Excited levels of a sum of two powers, bounded by tangent power laws

In the continuum in three dimensions, H = −∇² + V(r) (ħ = 1, mass ½), with V(r) = r^(3/2) + 0.2r. A level (n,ℓ) has n radial nodes and angular momentum ℓ. Bound (0,5), (1,4), (2,2), (0,6), (4,0), (3,4), (6,0), (0,12) and (0,20), with errors relative to each level's kinetic energy.

Bounds are rounded outwards (lower ones down, upper ones up). Errors and gaps come from the printed numbers.

Here V′ = 0.2 + 1.5√r is positive, and V″ = 0.75/√r. If V is a convex function of h(r), each tangent c + a h lies below V and bounds every level from below, by min–max. Concavity gives upper bounds. Any contact radius t is valid. The tables round the best t, and give the tangent's a and c, the level in the potential a h, and the bound that results. Errors are measured from the middle of the node count's intervals, in the last table.

For h = −1/r, rV″ + 2V′ = 0.4 + 3.75√r is positive, so V is convex in h. Then a = 0.2t² + 1.5t^(5/2) and c = 0.4t + 2.5t^(3/2). The Coulomb levels give E ≥ c − 0.25a²/N², with N = n + ℓ + 1. This is best where t³V′ = 0.2t³ + 1.5t^(7/2) equals 2N².
level | N | t | a | c | level of a h | lower | error
(0,5) | 6 | 3 | 25.183 | 14.190 | −4.404 | 9.78 | 14%
(1,4) | 6 | 3 | 25.183 | 14.190 | −4.404 | 9.78 | 37%
(2,2) | 5 | 2.7 | 19.426 | 12.171 | −3.774 | 8.39 | 63%
(0,6) | 7 | 3.2 | 29.525 | 15.591 | −4.448 | 11.14 | 12%
(4,0) | 5 | 2.7 | 19.426 | 12.171 | −3.774 | 8.39 | 94%
(3,4) | 8 | 3.5 | 36.8265 | 17.770 | −5.298 | 12.47 | 57%
(6,0) | 7 | 3.2 | 29.525 | 15.591 | −4.448 | 11.14 | 95%
(0,12) | 13 | 4.6 | 72.307 | 26.505 | −7.734 | 18.77 | 6.5%
(0,20) | 21 | 6.1 | 145.29 | 40.105 | −11.967 | 28.13 | 4.1%

For h = r², rV″ − V′ = −0.2 − 0.75√r is negative, so V is concave in h. Then a = 0.1/t + 0.75/√t and c = 0.1t + 0.25t^(3/2). The oscillator gives E ≤ c + M√a, with M = 4n + 2ℓ + 3. This is best where t³V′ = 0.2t³ + 1.5t^(7/2) equals 0.5M².
level | M | t | a | c | level of a h | upper | error
(0,5) | 13 | 3.1 | 0.45823 | 1.6745 | 8.8000 | 10.475 | 2.1%
(1,4) | 15 | 3.4 | 0.43616 | 1.907 | 9.906 | 11.82 | 5.3%
(2,2) | 15 | 3.4 | 0.43616 | 1.907 | 9.906 | 11.82 | 8.0%
(0,6) | 15 | 3.4 | 0.436156 | 1.9073 | 9.9063 | 11.814 | 1.8%
(4,0) | 19 | 3.9 | 0.40542 | 2.315 | 12.098 | 14.42 | 9.6%
(3,4) | 23 | 4.3 | 0.38494 | 2.659 | 14.270 | 16.93 | 7.3%
(6,0) | 27 | 4.7 | 0.36723 | 3.017 | 16.362 | 19.38 | 9.4%
(0,12) | 27 | 4.7 | 0.367226 | 3.0173 | 16.3618 | 19.380 | 1.0%
(0,20) | 43 | 6.2 | 0.317336 | 4.4795 | 24.2230 | 28.703 | 0.64%

For h = r, V″ = 0.75/√r is positive, so V is convex in h. Then a = 0.2 + 1.5√t and c = −0.5t^(3/2). By scaling, E ≥ c + ε a^(2/3), where ε is a node-count bound for −∇² + r.
level | ε | t | a | c | level of a h | lower | error
(0,5) | 6.493 | 3.1 | 2.84102 | −2.7291 | 13.0245 | 10.295 | 2.0%
(1,4) | 6.9992 | 3.3 | 2.9249 | −2.997 | 14.315 | 11.31 | 5.2%
(2,2) | 6.8688 | 3.2 | 2.8833 | −2.862 | 13.915 | 11.05 | 8.0%
(0,6) | 7.1559 | 3.3 | 2.924885 | −2.99737 | 14.63536 | 11.637 | 1.8%
(4,0) | 7.9441 | 3.6 | 3.0460 | −3.415 | 16.693 | 13.27 | 10%
(3,4) | 9.1683 | 4.1 | 3.2373 | −4.151 | 20.064 | 15.91 | 7.4%
(6,0) | 10.04 | 4.5 | 3.3820 | −4.773 | 22.621 | 17.84 | 10%
(0,12) | 10.644 | 4.7 | 3.45192 | −5.0947 | 24.3115 | 19.216 | 0.99%
(0,20) | 14.552 | 6.2 | 3.93497 | −7.7189 | 36.2702 | 28.551 | 0.62%

For h = r^(3/2), rV″ − V′/2 = −0.1 is negative, so V is concave in h. Then a = 2/(15√t) + 1 and c = t/15. By scaling, E ≤ c + ε a^(4/7), where ε is a node-count bound for −∇² + r^(3/2).
level | ε | t | a | c | level of a h | upper | error
(0,5) | 9.7663 | 3.1 | 1.075728 | 0.20667 | 10.18230 | 10.3890 | 0.15%
(1,4) | 10.91 | 3.3 | 1.07340 | 0.2200 | 11.3606 | 11.581 | 0.39%
(2,2) | 10.797 | 3.3 | 1.07340 | 0.2200 | 11.2430 | 11.463 | 0.61%
(0,6) | 11.053 | 3.3 | 1.073398 | 0.22000 | 11.50953 | 11.7296 | 0.13%
(4,0) | 13.142 | 3.8 | 1.06840 | 0.2533 | 13.6484 | 13.902 | 0.71%
(3,4) | 15.606 | 4.2 | 1.06506 | 0.2800 | 16.1783 | 16.459 | 0.50%
(6,0) | 17.761 | 4.6 | 1.06217 | 0.3067 | 18.3838 | 18.691 | 0.66%
(0,12) | 18.352 | 4.7 | 1.061502 | 0.31333 | 18.98870 | 19.3021 | 0.064%
(0,20) | 27.389 | 6.2 | 1.053548 | 0.41333 | 28.21769 | 28.6311 | 0.041%

A validated node count gives the true levels. They are shown with the gap between the best bounds above and the uncertified kinetic energy and mean radius:
level | E between | envelope gap | ⟨T⟩ | ⟨r⟩
(0,5) | 10.38253 and 10.38254 | 2.2% | 4.36 | 3.05
(1,4) | 11.5621 and 11.5622 | 5.6% | 4.86 | 3.23
(2,2) | 11.4337 and 11.4338 | 8.6% | 4.81 | 3.16
(0,6) | 11.72336 and 11.72338 | 1.9% | 4.93 | 3.32
(4,0) | 13.8602 and 13.8603 | 11% | 5.84 | 3.56
(3,4) | 16.4244 and 16.4245 | 7.9% | 6.92 | 4.06
(6,0) | 18.6394 and 18.6395 | 11% | 7.86 | 4.36
(0,12) | 19.29692 and 19.29693 | 1.1% | 8.14 | 4.69
(0,20) | 28.62615 and 28.62616 | 0.66% | 12.1 | 6.14

Of the eight steps between these levels in order of energy, the envelopes prove (0,5) < (2,2), (1,4) < (0,6), (0,6) < (4,0), (4,0) < (3,4), (3,4) < (6,0), (6,0) < (0,12) and (0,12) < (0,20). Convexity in −1/r itself (Baumgartner–Grosse–Martin) puts (1,4) above (0,5), in fact by 1.2. Concavity in r² puts (2,2) below (1,4) and (1,4) below (0,6), in fact by 0.13 and 0.16.